The mixture A₅B₂C₂ in a one-dimensional trap, with contact forces

Five bosons A of mass 1, two bosons B of mass 6 and two bosons C of mass 4 move in ℝ, each with p²/2m + ½mx² (ħ = ω = 1). A pair at distance r has V = −0.5δ(r) for AA, V = 0.25δ(r) for AB, V = −0.5δ(r) for AC, V = 0.25δ(r) for BB, V = −0.75δ(r) for BC and V = 0.25δ(r) for CC. E is the ground-state energy.

Bounds, including those on the pairs' levels, are rounded outwards (lower ones down, upper ones up). The gap and percentages come from the printed numbers.

The total mass is 5 + 12 + 8 = 25. Post's identity makes H − 1/2 a sum of pair terms ½wp² + ½kr² + V, with k = mm′/25 and w = (m + m′)²/(25mm′). For gδ(r) the lowest level is η√(wk), where 2Γ(¾ − η/2)/Γ(¼ − η/2) = −γ and γ = g/(w³k)^¼.
pair | number | k | w | √(wk) | γ | η | level ≥
AA | 10 | 1/25 | 4/25 | 0.08000 | −4.41942 | −9.7529 | −0.7803
AB | 10 | 6/25 | 49/150 | 0.2800 | 0.8266 | 0.8441 | 0.2363
AC | 10 | 4/25 | 1/4 | 0.2000 | −2.23607 | −2.4527 | −0.4906
BB | 1 | 36/25 | 4/25 | 0.4800 | 0.9021 | 0.8660 | 0.4156
BC | 4 | 24/25 | 1/6 | 0.4000 | −2.90474 | −4.1898 | −1.6760
CC | 1 | 16/25 | 4/25 | 0.3200 | 1.10485 | 0.9193 | 0.2941
So E ≥ 0.5 − 10 × 0.7803 + 10 × 0.2363 − 10 × 0.4906 + 0.4156 − 4 × 1.6760 + 0.2941 = −15.8403.

The internal kinetic energy of A₅, B₂ and C₂ can be reshared, since any normalized mix of pᵢ − P/N, pⱼ − P′/N′ and two species' relative momentum is conjugate to r, with P and P′ their total momenta. A share s from N bosons of total mass M gives like pairs w = 4s/M, and n unlike pairs √w = Σ√(s(N − 1)²/Mn) + √((M + M′)²/25MM′n). A gives 0.509 (was 1/5) to AA, 0.032 (was 12/25) to AB and 0.459 (was 8/25) to AC; B gives 0.016 (was 1/5) to AB, 0.058 (was 12/25) to BB and 0.926 (was 8/25) to BC; C gives 0.195 (was 1/5) to AC, 0.776 (was 12/25) to BC and 0.029 (was 8/25) to CC (0.18 s to optimize).
pair | w, rounded down | √(wk) | γ | η | level ≥
AA | 0.509 × 4/5 ≥ 0.40720 | 0.12762 | −2.19331 | −2.35636 | −0.3008
AB | [√(0.032 × 8/25) + √(0.016 × 1/120) + √(289/15000)]² ≥ 0.063274 | 0.1232 | 2.831 | 1.1747 | 0.1447
AC | [√(0.459 × 8/25) + √(0.195 × 1/80) + √(169/10000)]² ≥ 0.31654 | 0.22505 | −1.87335 | −1.69020 | −0.3804
BB | 0.058 × 1/3 ≥ 0.019333 | 0.16685 | 4.4017 | 1.27237 | 0.2122
BC | [√(0.926 × 1/48) + √(0.776 × 1/32) + √(1/24)]² ≥ 0.24874 | 0.48866 | −2.151217 | −2.26319 | −1.1060
CC | 0.029 × 1/2 ≥ 0.014500 | 0.09633 | 6.689 | 1.3429 | 0.1293
Now E ≥ 0.5 − 10 × 0.3008 + 10 × 0.1447 − 10 × 0.3804 + 0.2122 − 4 × 1.1060 + 0.1293 = −8.9475.

From above take exp(−½Σar²), with a = 0.26 for AA, 0.19 for AB, 0.5 for AC, 1.7 for BB, 4.3 for BC and 0.64 for CC. A pair has ⟨r²⟩ = (1/2)R and ⟨δ⟩ = 1/√(πR), where R is its resistance in a network of conductances a. Modes within A have stiffness 5 × 0.26 + 2 × 0.19 + 2 × 0.5 = 2.68, within B have stiffness 5 × 0.19 + 2 × 1.7 + 2 × 4.3 = 12.95 and within C have stiffness 5 × 0.5 + 2 × 4.3 + 2 × 0.64 = 12.38. Energies are rounded up.
pair | R | (1/4)a(1/m + 1/m′) | (1/4)kR | ⟨V⟩ | all such pairs
AA | 2/2.68 ≈ 0.7463 | 0.1300 | 0.0075 | −0.3265 | −1.8900
AB | (4/5)/2.68 + (1/2)/12.95 + 1/5.774 ≈ 0.5103 | 0.0555 | 0.0307 | 0.1975 | 2.8370
AC | (4/5)/2.68 + (1/2)/12.38 + 1/6.711 ≈ 0.4879 | 0.1563 | 0.0196 | −0.4038 | −2.2790
BB | 2/12.95 ≈ 0.1544 | 0.1417 | 0.0556 | 0.3590 | 0.5563
BC | (1/2)/12.95 + (1/2)/12.38 + 1/18.577 ≈ 0.13283 | 0.4480 | 0.0319 | −1.1610 | −2.7244
CC | 2/12.38 ≈ 0.16155 | 0.0800 | 0.0259 | 0.3510 | 0.4569
With the centre of mass, E ≤ −2.5432.

So −8.9475 ≤ E ≤ −2.5432. The gap 6.4043 is 44% of the trial state's Σ|⟨V⟩| = 14.6, and resharing closed 52% of Post's. Gaussians of the unrounded widths overshoot the reshared levels by totals of 1.1821 for AA, 1.1450 for AB, 1.5839 for AC, 0.2337 for BB, 1.7803 for BC and 0.2700 for CC, leaving 0.2093 for the trial state's extra kinetic energy and rounding. Attraction wins, as E is below the free 4.5. Without the trap this state has internal energy −3.830 or less, so some of the atoms bind by themselves.

Changing only AB gives:
V for AB | A's share to AB | Post | reshared | upper
−0.25δ(r) | 0.166 | −18.624 | −13.236 | −7.258
0.125δ(r) | 0.019 | −16.247 | −9.164 | −3.578
0.5δ(r) | 0.048 | −15.317 | −8.755 | −0.749